The best shape of cluster for the infinite-U Hubbard model on the square bilayer at n = 1/2

Spin-½ electrons move on an infinite two-dimensional lattice with sites A and B in each cell, and the operators c are projected so that no site is doubly occupied. Each cell's bonds, with the far end's cell offset in brackets, are of two types:
  α: A–A(1,0), B–B(1,0), A–A(0,1), B–B(0,1), with t = 1
  β (between the layers): A–B, with t = 2
Each site has five bonds.

  H = −Σ_bonds t T_ij,

with T_ij = Σ_σ (c†_iσ c_jσ + h.c.) and n_i = n_i↑ + n_i↓. There are n = 1/2 electrons per site, or 1 per cell, and e is the ground-state energy per site.

Which of these clusters of eight sites gives the highest lower bound on e? Sites are named by position, so B10 is site B of cell (1,0).
  (a) A02 B02 A12 A20 A21 A22 A23 A32
  (b) A01 B01 A11 A20 A21 B21 A22 A31
  (c) A00 B00 A01 A02 B11 A12 B12 B22
  (d) A01 B01 A10 A11 A20 A21 A22 A31
  (e) A02 A03 A10 A11 B11 A12 A13 A22
  (f) A01 B01 A02 A10 A11 B11 A21 A22
  (g) A01 B01 A02 B02 A10 B10 A11 B11
  (h) A00 B00 A01 B01 A02 B02 A11 B11
  (i) A00 B00 A01 B01 A10 B10 A11 B11

Bounds are rounded outwards (lower ones down, upper ones up), and a tiny safety margin can shift even round values. Gaps come from the printed numbers.

Averaging a ground state over the lattice's symmetries keeps its energy and gives equivalent terms equal means. All sites are equivalent. So if a cluster operator h has the same total coefficient, for each type of term, as one cell of H − μ Σ n_i, then 2e − μ = ⟨h⟩, which is at least the lowest level λ of h over all sectors of particle number and Sᶻ. Each bound has its own best μ, and a cluster's means refer to a mixture of the lowest states of h with the right density. A cell has four α bonds and one β bond, so with the sites numbered as listed, equal weights are:
cluster | bonds | shape | weight of a bond (α, β) | of a site
(a) | α 13 36 45 56 67 68, β 12 | tree | 2/3, 1 | 1/4
(b) | α 13 35 45 57 58, β 12 56 | tree | 4/5, 1/2 | 1/4
(c) | α 13 34 46 57 78, β 12 67 | tree | 4/5, 1/2 | 1/4
(d) | α 14 34 35 46 56 67 68, β 12 | 4-ring, four dangling sites | 4/7, 1 | 1/4
(e) | α 12 16 27 34 46 67 68, β 45 | 4-ring, four dangling sites | 4/7, 1 | 1/4
(f) | α 13 15 26 45 57 78, β 12 56 | 4-ring, four dangling sites | 2/3, 1/2 | 1/4
(g) | α 13 17 24 28 57 68, β 12 34 56 78 | three 4-rings | 2/3, 1/4 | 1/4
(h) | α 13 24 35 37 46 48, β 12 34 56 78 | three 4-rings | 2/3, 1/4 | 1/4
(i) | α 13 15 24 26 37 48 57 68, β 12 34 56 78 | six 4-rings | 1/2, 1/4 | 1/4

Upper bounds come from trial states. Uncorrelated sites, filled at random, have energy 0. A Fermi sea with one fixed spin direction on each site (a net spin of 0.25 per site) gives e ≤ −1.1750. Separate strips holding 4/5 of the bonds, in matrix-product states of bond dimension 120, give e ≤ −1.2153. A gap is the distance from a lower bound to −1.2153, relative to the energy 1.2153 gained over the uncorrelated sites.

Each bound is at its best μ. N lists the particle numbers in one optimal mixture, with uncertified probabilities.
cluster | equal weights | optimized weights | gap | N | seconds
(a) | −2.1117 | −1.9488 | 60% | 4 | 0.9
(b) | −1.7500 | −1.6415 | 35% | 4 | 1
(c) | −1.9800 | −1.9003 | 56% | 3 (0.07), 4 (0.86), 5 (0.07) | 0.8
(d) | −2.0536 | −1.9299 | 59% | 4 | 1
(e) | −1.9902 | −1.8117 | 49% | 4 | 0.8
(f) | −1.8507 | −1.6984 | 40% | 4 | 1
(g) | −1.7958 | −1.7182 | 41% | 4 | 0.3
(h) | −1.6548 | −1.5595 | 28% | 4 | 0.3
(i) | −1.5001 | −1.5001 | 23% | 4 | 0.3

Cluster (i) is best either way. Reweighting helps (e) most, by 0.1785.

The weights of (a), at μ = 0.4, round to
  h = −1.66 T_13 − 0.77 T_36 − 0.02 T_45 − 0.55 T_56 − (T_67 + T_68)/2 − 2 T_12 − 0.14 n_1 − 0.14 n_2 − 0.14 n_3 + 0.01 n_4 − 0.07 n_5 − 0.11 n_6 − 0.21(n_7 + n_8)/2.
With 0, 1, 2, … electrons the lowest levels are about 0.00, −2.79, −3.96, −4.298, −4.298, −4.295, −4.259, −3.32, −0.80. The proved minimum gives e ≥ [−4.2984 + 0.4]/2 = −1.9492. A separate certificate, not shown, has less rounded coefficients, and its own minimum over all particle numbers gives −1.9488.

The weights of (h), at μ = 0.03, round to
  h = −4(T_13 + T_24 + T_35 + T_37 + T_46 + T_48)/6 − 0.63(T_12 + T_56 + T_78)/3 − 1.37 T_34 + 0.04(n_1 + n_2 + n_5 + n_6 + n_7 + n_8)/6 − 0.1(n_3 + n_4)/2.
The levels are about 0.00, −2.12, −3.02, −3.10, −3.149, −3.104, −2.86, −2.11, −0.06. The proved minimum gives e ≥ [−3.1495 + 0.03]/2 ≥ −1.5598. A separate certificate with less rounded coefficients gives −1.5595.

For (i) the weights, at μ = 0, round to
  h = −4(T_13 + T_15 + T_24 + T_26 + T_37 + T_48 + T_57 + T_68)/8 − 2(T_12 + T_34 + T_56 + T_78)/4.
The levels are about 0.00, −1.50, −2.65, −2.83, −3.000, −2.992, −2.39, −1.50, 0.00. The proved minimum gives e ≥ −3.0001/2 ≥ −1.5001.

The gap 0.2848 of (i) splits among the terms of H by the difference of their uncertified means:
term | coefficient per site | mean in the bound | in the best trial state | part of the gap
T_ij on α bonds | −2 | 0.500 | 0.201 | 0.598
T_ij on β bonds | −1 | 0.500 | 0.813 | −0.313

Two shapes can share H, each adding its own λ. Pairing (i) with (a), (b), (c), (d), (e), (f), (g) or (h) gains nothing at this precision.

Result: −1.5001 ≤ e ≤ −1.2153, a gap of 23%. The lower bound comes from cluster (i), as worked above. The best mean-field energy found, −1.1750, is too high by 0.0403 to 0.3251.